How much do the electrons of Gd⁴⁹⁺ repel?

Gd⁴⁹⁺ (phosphorus-like gadolinium) has 15 electrons and a fixed nucleus, with H = Σᵢ(−½∇ᵢ² − 64/rᵢ) + W (continuum, nonrelativistic, atomic units), where W sums 1/rᵢⱼ over 105 pairs. Bound ⟨W⟩ and ⟨Σ1/rᵢ⟩ in an exact ground state, of energy E.

Bounds are rounded outwards (lower ones down, upper ones up). The gap and percentages come from the printed numbers.

The Hartree–Fock determinant [Ne] 3s² 3p³ ⁴S° gives E ≤ −8472. So for any number t, a lower bound L on H + tW gives, in the ground state, t⟨W⟩ ≥ L − E ≥ L + 8472. Smearing the 15 electrons to Gaussians of width s lowers their repulsion, and their difference from a screening charge (charges q shaped like exp(−r²/a²)) has a positive Coulomb energy. Dropping that square gives Onsager's inequality W ≥ Σᵢu(rᵢ) − D, with u(r) = maxₛ[Σq erf(r/√(a² + s²))/r − 1/(√(2π)s)] and D = ΣΣqq′/√(π(a² + a′²)). That leaves independent electrons, whose lowest levels we add up. At t = 0, (q, a) = (1.9, 0.024), (6.7, 0.071), (6.4, 0.2) gives D ≤ 881.71 (the unrounded sum of self-energies near 60.0, 252, 81.7 and cross terms near 192, 68.1, 228). At a few radii, with one term for each Gaussian and the smeared electron's self-energy last, adding the terms as rounded:

r | best s | u(r) | screened charge 64 − ru
0.01 | 0.016 | 71 + 103 + 36 − 25 = 185 | 62.2
0.02 | 0.018 | 62 + 101 + 36 − 22 = 177 | 60.5
0.05 | 0.028 | 35.9 + 86.5 + 35.0 − 14.2 = 143.2 | 56.8
0.1 | 0.046 | 18.9 + 60.7 + 32.6 − 8.7 = 103.5 | 53.7
0.2 | 0.089 | 9.5 + 33.1 + 25.7 − 4.5 = 63.8 | 51.2
0.5 | 0.24 | 3.79 + 13.34 + 12.50 − 1.66 = 27.97 | 50.0

Lower bounds on the filled levels of −½∇² − 64/r + u are 1s² −1876.11, 2s² −401.58, 2p⁶ −390.99, 3s² −162.26, 3p³ −158.19, so E ≥ −7700.41 − 881.71 ≥ −8583. That gap, 111 or 1.3% of the upper bound's size, gets divided by t, so t can't be small, while a large t distorts the atom.

The ground state's kinetic energy is |E| (virial theorem), so rescaling it gives the sharper 2|E| − t⟨W⟩ ≤ 2√(|E||L|). As |E| − √(|E||L|) grows with |E| here, 8472 may stand for |E|. The table shows both versions.

t | L | ⟨W⟩, plain | ⟨W⟩, rescaled
−1 | −9330 | ≤ 858 | ≤ 838
−0.95 | −9292 | ≤ 864 | ≤ 844
−0.7 | −9100 | ≤ 898 | ≤ 882
−0.5 | −8949 | ≤ 954 | ≤ 941
−0.2 | −8728 | ≤ 1280 | ≤ 1271
0.5 | −8230 | ≥ 484 | ≥ 487
1 | −7892 | ≥ 580 | ≥ 590
1.5 | −7570 | ≥ 601 | ≥ 618
2 | −7262 | ≥ 605 | ≥ 628
3 | −6697 | ≥ 591 | ≥ 626
5 | −5830 | ≥ 528 | ≥ 577

At t = −1, the repulsion is gone, and L = −64²(2/2 + 8/8 + 5/18). Hence ⟨W⟩ ≤ 2(8472 − √(8472 × 9330))/(−1) ≤ 838.

At t = 2, with u and D multiplied by 3, (q, a) = (2, 0.026), (6.8, 0.083), (6.1, 0.27) gives 3D ≤ 2194.50 (the unrounded sum of self-energies near 184, 667, 165 and cross terms near 529, 152, 497) and, per electron, the lower bounds 1s² −1595.40, 2s² −219.64, 2p⁶ −194.39, 3s² −58.68, 3p³ −51.18, so H + tW ≥ −5067.32 − 2194.50 ≥ −7262. Hence ⟨W⟩ ≥ 2(8472 − √(8472 × 7262))/2 ≥ 628.

So 628 ≤ ⟨W⟩ ≤ 838, around the determinant's 821. The width is 26% of that value and 1.9 times the energy gap, and rescaling removed 17% of the plain interval. The virial theorem also gives 64⟨Σ1/rᵢ⟩ = ⟨W⟩ + 2|E|, so ⟨Σ1/rᵢ⟩ is between (628 + 16944)/64 ≥ 274.5 and (838 + 17166)/64 ≤ 281.4. The determinant has 2 × 63.48 + 2 × 14.99 + 6 × 14.95 + 2 × 6.23 + 3 × 6.17 ≈ 277.6, subshell by subshell. The ratio of repulsion to nuclear attraction, ⟨W⟩/(⟨W⟩ + 2|E|), lies between 0.035 and 0.048.